Onsager's bound for 80 ions in an anisotropic harmonic trap

80 classical point ions move in three dimensions: 50 of kind A (charge q = 1) and 30 of kind B (charge q = 13). A pair at distance r has the energy qq′/r, and the trap gives each particle q(x² + y² + 4z²)/2. Enclose the lowest energy E₀.

Bounds are rounded outwards (lower ones down, upper ones up), and the balanced spring constants down. Gaps come from the printed bounds.

Onsager's idea is to smear each charge over a ball of radius a. By Newton's theorem that can only lower the repulsions, and it adds the self-energy 3q²/(5a). The result is a charged fluid, whose energy is convex in its density, so it can't lie below the fluid's equilibrium.

The fluid. A uniform ellipsoid with charge Q = 440 cancels the trap if its semi-axes have the product 3Q/6 = 220 and its depolarizing factors are 1/6, 1/6 and 2/3. The semi-axes X, Y, Z = 9.08457, 9.08457, 2.66572 balance spring constants of 0.99999, 0.99999, 3.99999, just below the true ones, which keeps the bound valid. Its energy is 0.9Q² R_F(X², Y², Z²) = 174240 × 0.1465779 ≈ 25539.7, with Carlson's elliptic integral.

Smearing also raises a particle's trap energy by (3/5)qa². The two costs are least at a³ = (1/2)q, when the ball has the fluid's density, and then total 0.9q²/a. The table uses the unrounded a.
kind | a | cost each | cost in all
A | 0.7937 | 1.13393 | 56.7
B | 1.8663 | 81.50009 | 2445.0
Subtracting 2501.7 gives E₀ ≥ 23038.0.

The best of 300 numerical descents gives 23038.0 ≤ E₀ ≤ 23068.1. Smearing adds 278.0 to each of its second moments Σqx², which the table compares with the fluid's.
axis | fluid's edge | farthest particle | fluid's moment | crystal's | smeared crystal's
x | 9.08 | 7.30 | 7263 | 6955 | 7233
y | 9.08 | 8.52 | 7263 | 6951 | 7229
z | 2.67 | 1.98 | 625.3 | 368.2 | 646.2

Overlapping balls account for 12.8% of the gap (uncertified, from unrounded values): 46 AA pairs within 1.59, the closest at 1.15 (0.4%); 116 AB pairs within 2.66, the closest at 2.27 (0.5%) and 71 BB pairs within 3.73, the closest at 2.95 (11.9%). The rest is the smeared crystal's energy above the fluid's. Relative to the correlation energy, 2472, by which the crystal undercuts the 25539.7 of the fluid, the gap is 1.2%. Other shapes, each at its best size, do no better:
smearing | lower bound | gap
hollow spheres | 22913 | 6.3%
Gaussian clouds | 22953 | 4.7%
balls of one radius, 1.799 | 22977.7 | 3.7%

By the virial theorem the trap holds a third of E₀, so in any ground state its energy is between 7679.3 and 7689.4.